Heat-bath dynamics of sequences of 4 letters with forbidden neighbours

Each site of an infinite chain holds one of a, b, c, d. There may be no string cc, da or db. All allowed configurations have equal weight. At rate 1 each site is redrawn given all the others. Bound the generator's gap Δ in equilibrium.

All bounds are rounded outwards (lower ones down, upper ones up). The percentage width comes from the printed bounds, as does the percentage after “at least”, which is rounded down.

Minus the generator is H = Σhᵢ, with projectors hᵢ = 1 − (conditional average over site i). In each context, with a dot for that site, the odds of a:b:c:d are
1:1:1:0 in a·a a·b b·a b·b
1:1:0:1 in a·c b·c c·c c·d
1:1:1:1 in a·d b·d
1:1:0:0 in c·a c·b
0:0:1:1 in d·d
Elsewhere its value is forced.
The moves connect all fillings of 4 or more sites, so only constants are invariant.

Path coupling gives Δ ≥ κ if a one-site difference between two copies always heals faster, by κ, than it spreads. The same update rule extends to forbidden configurations, so the copies may pass through those. The difference heals at rate 1, and spreads at the total variation by which it shifts a neighbour's law. When the site beyond is a, b, c, d, that is:
difference | left | right | worst total
a/b | 0, 0, 0, 0 | 0, 0, 0, 0 | 0
a/c | 1/3, 1/3, 1/3, 1 | 1/3, 1/3, 0, 1/4 | 4/3
a/d | 1/4, 1/4, 1/3, 1/2 | 2/3, 2/3, 2/3, 1/2 | 7/6
b/c | 1/3, 1/3, 1/3, 1 | 1/3, 1/3, 0, 1/4 | 4/3
b/d | 1/4, 1/4, 1/3, 1/2 | 2/3, 2/3, 2/3, 1/2 | 7/6
c/d | 1/4, 1/4, 0, 1/2 | 1, 1, 2/3, 2/3 | 3/2
So κ = 1 − 3/2 = −1/2, which fails.

On 2 free sites (in parentheses) between fixed ones, the slowest blocks of H are
a(aa,ab,ac,ba,bb,bc,ca,cb,dc)a (and 3 more with this spectrum): [[8,−2,−2,−2,0,0,−2,0,0], [−2,8,−2,0,−2,0,0,−2,0], [−2,−2,8,0,0,−2,0,0,−2], [−2,0,0,8,−2,−2,−2,0,0], [0,−2,0,−2,8,−2,0,−2,0], [0,0,−2,−2,−2,8,0,0,−2], [−2,0,0,−2,0,0,7,−3,0], [0,−2,0,0,−2,0,−3,7,0], [0,0,−2,0,0,−2,0,0,4]]/6, characteristic polynomial x(x − 1)³(x − 2)³(3x² − 6x + 2), eigenvalues 0, (3 − √3)/3, 1 (×3), (3 + √3)/3, 2 (×3)
d(ca,cb,cd,dd)c: [[4,−2,−2,0], [−2,4,−2,0], [−2,−2,7,−3], [0,0,−3,3]]/6, characteristic polynomial x(x − 1)(3x² − 6x + 2), eigenvalues 0, (3 − √3)/3, 1, (3 + √3)/3
d(ca,cb,cd,dc,dd)d: [[4,−2,−2,0,0], [−2,4,−2,0,0], [−2,−2,7,0,−3], [0,0,0,3,−3], [0,0,−3,−3,6]]/6, characteristic polynomial x(x − 1)²(12x² − 24x + 5), eigenvalues 0, (6 − √21)/6, 1 (×2), (6 + √21)/6

The transfer matrix on a, b, c, d is [[1,1,1,1], [1,1,1,1], [1,1,0,1], [0,0,1,1]]. From x(x³ − 3x² − x + 2) = 0 its top eigenvalue is 3.115, with left vector (1, 1, 1.115, 1.473) and right (1, 1, 0.7570, 0.3579). Unrounded, these give P(aa) = 0.0952, P(ab) = 0.0952, P(ac) = 0.0721, P(ad) = 0.0341, P(ba) = 0.0952, P(bb) = 0.0952, P(bc) = 0.0721, P(bd) = 0.0341, P(ca) = 0.1062, P(cb) = 0.1062, P(cd) = 0.0380, P(dc) = 0.1062, P(dd) = 0.0502.

Upper bounds. A test function Σₓe^(ikx)uₓ gives Δ ≤ f/S, its Dirichlet form over its variance, per site. Below, [w] is 1 where the string w occurs and 0 elsewhere. For u = [c] at k = π, f sums probability × rate × |change|² over one direction of each move that contributes: a(c→a)a 0.0306 × 1/3 × 1; a(c→a)b 0.0306 × 1/3 × 1; a(c→a)d 0.0109 × 1/4 × 1; a(c→b)a 0.0306 × 1/3 × 1; a(c→b)b 0.0306 × 1/3 × 1; a(c→b)d 0.0109 × 1/4 × 1; a(d→c)d 0.0109 × 1/4 × 1; b(c→a)a 0.0306 × 1/3 × 1; b(c→a)b 0.0306 × 1/3 × 1; b(c→a)d 0.0109 × 1/4 × 1; b(c→b)a 0.0306 × 1/3 × 1; b(c→b)b 0.0306 × 1/3 × 1; b(c→b)d 0.0109 × 1/4 × 1; b(d→c)d 0.0109 × 1/4 × 1; d(d→c)d 0.0161 × 1/2 × 1. S is the Fourier sum of the covariances at all distances, and both come from unrounded values. The best few distinct bounds from each length of string, with k the best multiple of π/2 or π/3 for each u:
u | mean | covariance at distance 0, 1, … | k | S | f | Δ ≤
[c] | 0.250 | 0.188, −0.0627, 0.0147 | π | 0.355 | 0.106 | 0.299
[d] | 0.156 | 0.132, 0.0257, 0.00778 | 0 | 0.203 | 0.0807 | 0.398
[a] − [c] | 0.0463 | 0.545, −0.0852, 0.0294 | π | 0.7933 | 0.3867 | 0.488
[c] − [d] | 0.0940 | 0.398, −0.103, 0.0301 | π | 0.686 | 0.214 | 0.312
[dc] | 0.106 | 0.0949, −0.0113, −0.000330 | π | 0.11837 | 0.056117 | 0.475
[dd] | 0.0502 | 0.0477, 0.0136, 0.00265 | 0 | 0.0822 | 0.0568 | 0.691
Optimizing u on 2, 3, 4, 5 sites (9, 28, 87, 271 parameters, 0.5 s) gives Δ ≤ 0.207, 0.174, 0.170, 0.169 at k = π.

Lower bounds. Let εₘ be the least nonzero level of m consecutive terms with the worst fixed boundary. Terms more than 1 apart commute, so their products are ≥ 0, and ‖h‖ ≤ 1. Squaring the block and adding its translates, as Knabe did, then gives Δ ≥ (mεₘ − 1)/(m − 1), which no length below makes positive. More flexibly, a semidefinite program makes Σᵢⱼhᵢhⱼ/(m − |i − j|) − γΣhᵢ/m + Y⊗1 − 1⊗Y ≥ 0 on the block, where Y acts on the excited states of m − 1 terms, within each class of strings that they connect. Over all translates Y cancels and only distant products are missing, so H² ≥ γH and Δ ≥ γ.
m | largest matrix | εₘ ≥ | that boundary | unknowns in Y | γ | seconds
2 | 13 | 0.2362 | d…d | 39 | fails (≈ −0.31) | 0.05
3 | 41 | 0.0734 | d…c | 516 | 0.0641 | 0.4
4 | 128 | 0.0234 | d…a | 5461 | 0.148 | 34
5 | 399 | 0.0275 | d…a | – | not run | 0.7

What mattered at m = 3. Each version of that inequality is limited by a worst block state (uncertified), whose products at distance 0, 1, … add up to about the best γ, in units of its energy. With Y = 0 it has 34, 50, 16% of its energy on successive terms, whereas Y forces equal shares.
version | % of its energy in the leading contexts | products by distance | γ
Y = 0 | d·d: 60, c·d: 24, c·c: 10, a·c: 3, the rest: 3 | 1.000, −1.390, ≈0 | none
no products beyond distance 1 | d·d: 83, c·d: 11, c·c: 4, a·d: 1, the rest: 1 | 1.000, −1.211 | none
full | d·d: 33, c·d: 17, c·c: 9, a·c: 6, the rest: 35 | 1.0000, −1.0076, 0.0717 | 0.0641

So 0.148 ≤ Δ ≤ 0.169, a width of 12% of the upper bound. The level ε₅ ≤ 0.0276, with 20, 43, 28, 8, 1% of its energy on successive terms (averaged over its degenerate states), lies at least 81% below Δ: the ends put it inside the bulk gap.